One electron on the bare nuclei of C₄H₈O₂ (SMILES CCCOC=O)

The 14 nuclei of C₄H₈O₂ are fixed by this idealized Z-matrix, in bohr and degrees:
C1
C2 C1 2.9
C3 C2 2.9 C1 112
O4 C3 2.7 C2 109 C1 −65
C5 O4 2.55 C3 114 C2 180
O6 C5 2.3 O4 127 C3 0
H7 C1 2.05 C2 111 C3 −60
H8 C1 2.05 C2 110 C3 180
H9 C1 2.05 C2 111 C3 60
H10 C2 2.05 C1 109 H7 65
H11 C2 2.05 C1 108 H7 180
H12 C3 2.05 C2 110 C1 55
H13 C3 2.05 C2 109 C1 175
H14 C5 2.1 O4 109 C3 180
One nonrelativistic electron in ℝ³ has H = −½Δ − Σ Zᵢ/rᵢ in atomic units. We enclose the deepest levels of this ion, C₄H₈O₂⁴⁷⁺.

Bounds are rounded outwards (lower ones down, upper ones up). Percentages come from the printed numbers.

Near a nucleus Z, the other 13 attract by Φ + U₁ + U₂ + …, where the multipole Uₗ has the angular mean square (Mₗrˡ)²/(2l+1), so M₁ is the field. Its 1s level should be near e = −Z²/2 − Φ. Distances are shown rounded, but all sums use them unrounded.
C1: Φ = 6/2.9 + 6/4.81 + 8/5.62 + 6/7.97 + 8/9.27 + 3×1/2.05 + 1/4.06 + 1/4.04 + 1/5.19 + 1/6.56 + 1/9.06 ≈ 8.768, so e ≈ −26.768. The fields, 0.71 from C2, 0.26 from C3, 0.25 from O4, 0.24 from H7 and 9 more, combine to M₁ = 1.20; M₂ = 0.214 and M₃ = 0.190.
C2: Φ = 2×6/2.9 + 8/4.56 + 6/6.90 + 8/7.93 + 2×1/4.11 + 2×1/4.08 + 2×1/2.05 + 1/4.06 + 1/8.35 ≈ 10.088, so e ≈ −28.088. The fields, 0.71 from C1, 0.71 from C3, 0.38 from O4, 0.24 from H10 and 9 more, combine to M₁ = 1.16; M₂ = 0.240 and M₃ = 0.221.
C3: Φ = 6/4.81 + 6/2.9 + 8/2.7 + 6/4.40 + 8/5.07 + 2×1/5.29 + 1/6.58 + 1/4.14 + 1/4.06 + 2×1/2.05 + 1/6.21 ≈ 11.374, so e ≈ −29.374. The fields, 1.1 from O4, 0.71 from C2, 0.31 from O6, 0.31 from C5 and 9 more, combine to M₁ = 1.18; M₂ = 0.370 and M₃ = 0.265.
O4: Φ = 6/5.62 + 6/4.56 + 6/2.7 + 6/2.55 + 8/4.34 + 1/6.39 + 1/7.45 + 1/5.05 + 1/6.36 + 1/4.93 + 1/3.90 + 1/3.91 + 1/3.79 ≈ 10.425, so e ≈ −42.425. The fields, 0.92 from C5, 0.82 from C3, 0.42 from O6, 0.29 from C2 and 9 more, combine to M₁ = 1.31; M₂ = 0.549 and M₃ = 0.221.
C5: Φ = 6/7.97 + 6/6.90 + 6/4.40 + 8/2.55 + 8/2.3 + 1/8.37 + 1/9.89 + 1/7.31 + 1/8.49 + 1/7.35 + 1/4.91 + 1/4.94 + 1/2.1 ≈ 11.094, so e ≈ −29.094. The fields, 1.5 from O6, 1.2 from O4, 0.31 from C3, 0.23 from H14 and 9 more, combine to M₁ = 1.53; M₂ = 0.828 and M₃ = 0.427.
O6: Φ = 6/9.27 + 6/7.93 + 6/5.07 + 8/4.34 + 6/2.3 + 1/9.33 + 1/11.2 + 1/8.98 + 1/9.13 + 1/8.67 + 1/5.002 + 1/5.04 + 1/3.89 ≈ 8.226, so e ≈ −40.226. The fields, 1.1 from C5, 0.42 from O4, 0.23 from C3, 0.095 from C2 and 9 more, combine to M₁ = 1.94; M₂ = 0.577 and M₃ = 0.221.

Cutting space into disjoint balls and their exterior, with Neumann conditions, lowers every level. For a nucleus alone in a ball of radius d, the slopes of hydrogen's regular s and p solutions at Zd give floors, in units of Z²: O (d = 0.7) has its first two levels above −0.503×64 and −0.181×64; C (d = 0.9) has its first two levels above −0.504×36 and −0.183×36; H (d = 0.6) has no level under −2.557. In O4's ball the others attract by at most Σ Z/(distance − 0.7) ≈ 6/4.92 + 6/3.86 + 6/2 + 6/1.85 + 8/3.64 + 1/5.69 + 1/6.75 + 1/4.35 + 1/5.66 + 1/4.23 + 1/3.20 + 1/3.21 + 1/3.09, which rounds up to 13.2. The exterior's potential is harmonic, so it is lowest on some ball's surface. For each ball, here are that attraction, the floors under its first two levels, and the floor under the potential on its surface.
ball | others | first | second | surface
C1 | 11.9 | −30.1 | −18.5 | −18.6
C2 | 13.8 | −32.0 | −20.4 | −20.5
C3 | 15.8 | −34.0 | −22.4 | −22.5
O4 | 13.2 | −45.4 | −24.8 | −24.7
C5 | 16.2 | −34.4 | −22.8 | −22.9
O6 | 10.3 | −42.5 | −21.9 | −21.8
H12 (the worst H) | 14.4 | −17.0 | – | −16.1
So at most 6 levels lie under ρ = −24.8, set by O4's second level, and the ground energy is at least −45.4, against −1152 for the united atom.

With that count, Temple's lower bound lies about σ²/(−24.8 − e) under the energy of a trial function with variance σ². A plain 1s has σ² ≈ M₁²/Z² + 9M₂²/2Z⁴ + 45M₃²/Z⁶. The factor 1 + Σ Uₗ(1/(lZ²) + r/((l+1)Z)), over l ≤ L, cancels those multipoles and gains about 9M₁²/4Z⁴ + 15M₂²/2Z⁶ + 525M₃²/8Z⁸.
C1: σ² ≈ 1.20²/36 + 0.214²/288 + 0.190²/1037 ≈ 0.040, and with every remainder bounded it is at most 0.041, costing 0.041/1.97 = 0.021. Polarizing gains 0.0025 + 7.4×10⁻⁶ + 1.4×10⁻⁶, and leaves σ² ≤ 0.00040, 0.00012, 6.9×10⁻⁵ for L = 1, 2, 3.
C2: σ² ≈ 1.16²/36 + 0.240²/288 + 0.221²/1037 ≈ 0.038, and with every remainder bounded it is at most 0.038, costing 0.038/3.29 = 0.012. Polarizing gains 0.0023 + 9.3×10⁻⁶ + 1.9×10⁻⁶, and leaves σ² ≤ 0.00037, 0.00012, 5.7×10⁻⁵ for L = 1, 2, 3.
C3: σ² ≈ 1.18²/36 + 0.370²/288 + 0.265²/1037 ≈ 0.039, and with every remainder bounded it is at most 0.040, costing 0.040/4.57 = 0.0088. Polarizing gains 0.0024 + 2.2×10⁻⁵ + 2.7×10⁻⁶, and leaves σ² ≤ 0.00073, 0.00017, 7.1×10⁻⁵ for L = 1, 2, 3.
O4: σ² ≈ 1.31²/64 + 0.549²/910 + 0.221²/5825 ≈ 0.027, and with every remainder bounded it is at most 0.028, costing 0.028/17.6 = 0.0016. Polarizing gains 0.00094 + 8.6×10⁻⁶ + 1.9×10⁻⁷, and leaves σ² ≤ 0.00035, 1.8×10⁻⁵, 7.1×10⁻⁶ for L = 1, 2, 3.
C5: σ² ≈ 1.53²/36 + 0.828²/288 + 0.427²/1037 ≈ 0.068, and with every remainder bounded it is at most 0.069, costing 0.069/4.29 = 0.016. Polarizing gains 0.0041 + 0.00011 + 7.1×10⁻⁶, and leaves σ² ≤ 0.0029, 0.00047, 0.00021 for L = 1, 2, 3.
O6: σ² ≈ 1.94²/64 + 0.577²/910 + 0.221²/5825 ≈ 0.059, and with every remainder bounded it is at most 0.060, costing 0.060/15.4 = 0.0039. Polarizing gains 0.0021 + 9.5×10⁻⁶ + 1.9×10⁻⁷, and leaves σ² ≤ 0.00055, 4.7×10⁻⁵, 3.5×10⁻⁵ for L = 1, 2, 3.

Lehmann's method treats the 6 functions together: if (H−λ)(H−ρ) is negative on the span of m of them, m levels lie between λ and ρ. Terms between sites are bounded by Cauchy–Schwarz. This and Ritz's upper bounds take 0.9 s of interval arithmetic. The table has each level's enclosure without polarization, its widths before rounding as L grows, and the best enclosure.
level | near | L=0 | widths at L=1, 2, 3 | best | width/Φ
1 | O4 | [−42.4267, −42.4251] | 2×10⁻⁵, 9×10⁻⁷, 3×10⁻⁷ | [−42.4260502, −42.4260497] | 5×10⁻⁶%
2 | O6 | [−40.2300, −40.2261] | 4×10⁻⁵, 3×10⁻⁶, 2×10⁻⁶ | [−40.228205, −40.228202] | 4×10⁻⁵%
3 | C3 | [−29.3826, −29.3738] | 0.0002, 3×10⁻⁵, 1×10⁻⁵ | [−29.37631, −29.37628] | 0.0003%
4 | C5 | [−29.110, −29.093] | 0.0007, 0.0001, 5×10⁻⁵ | [−29.09800, −29.09795] | 0.0005%
5 | C2 | [−28.100, −28.088] | 0.0001, 3×10⁻⁵, 2×10⁻⁵ | [−28.09083, −28.09080] | 0.0003%
6 | C1 | [−26.790, −26.768] | 0.0002, 5×10⁻⁵, 3×10⁻⁵ | [−26.77100, −26.77096] | 0.0005%

The O levels spread over at least 2.19, from O4 up to O6. The C levels spread over at least 2.60, from C3 up to C1. To more digits C5's e is in [−29.0937530, −29.0937529], so level 4 lies between 0.00419 and 0.00425 below it. The balls' −45.4 was 7.0% too low.